Onsager's bound for 65 ions in an anisotropic harmonic trap

65 classical point ions move in three dimensions: 40 of kind A (charge q = 1) and 25 of kind B (charge q = 2). A pair at distance r has the energy qq′/r, and the trap gives each particle q(x² + y² + 16z²)/2. Enclose the lowest energy E₀.

Bounds are rounded outwards (lower ones down, upper ones up), and the balanced spring constants down. Gaps come from the printed bounds, and shares of the gap are rounded so that they add up.

Onsager's idea is to smear each charge over a ball of radius a. By Newton's theorem that can only lower the repulsions, and it adds the self-energy 3q²/(5a). The result is a charged fluid, whose energy is convex in its density, so it can't lie below the fluid's equilibrium.

The fluid. A uniform ellipsoid with charge Q = 90 cancels the trap if its semi-axes have the product 3Q/18 = 15 and its depolarizing factors are 1/18, 1/18 and 8/9. The semi-axes X, Y, Z = 5.77723, 5.77723, 0.44942 balance spring constants of 0.99999, 0.99999, 15.99998, just below the true ones, which keeps the bound valid. Its energy is 0.9Q² R_F(X², Y², Z²) = 7290 × 0.259201 ≈ 1889.58, with Carlson's elliptic integral.

Smearing also raises a particle's trap energy by (9/5)qa². The two costs are least at a³ = (1/6)q, when the ball has the fluid's density, and then total 0.9q²/a. The table uses the unrounded a.
kind | a | cost each | cost in all
A | 0.5503 | 1.63541 | 65.42
B | 0.6934 | 5.1921 | 129.80
Subtracting 195.22 gives E₀ ≥ 1694.3.

The best of 300 numerical descents gives 1694.3 ≤ E₀ ≤ 1705.9. Smearing adds 7.230 to each of its second moments Σqx², which the table compares with the fluid's.
axis | fluid's edge | farthest particle | fluid's moment | crystal's | smeared crystal's
x | 5.78 | 4.89 | 600.8 | 568.9 | 576.1
y | 5.78 | 4.86 | 600.8 | 568.4 | 575.6
z | 0.45 | 0.00 | 3.636 | 0 | 7.230

Overlapping balls account for 0.1% of the gap (uncertified, from unrounded values): 16 AA pairs within 1.10, the closest at 0.93 (under 0.1%); 20 AB pairs within 1.24, the closest at 1.09 (0.1%) and 27 BB pairs within 1.39, the closest at 1.27 (under 0.1%). The rest is the smeared crystal's energy above the fluid's. Relative to the correlation energy, 183.7, by which the crystal undercuts the 1889.58 of the fluid, the gap is 6.3%. Other shapes, each at its best size, do no better:
smearing | lower bound | gap
hollow spheres | 1684.6 | 12%
Gaussian clouds | 1687.7 | 9.9%
balls of one radius, 0.638 | 1691.9 | 7.6%

By the virial theorem the trap holds a third of E₀, so in any ground state its energy is between 564.7 and 568.7.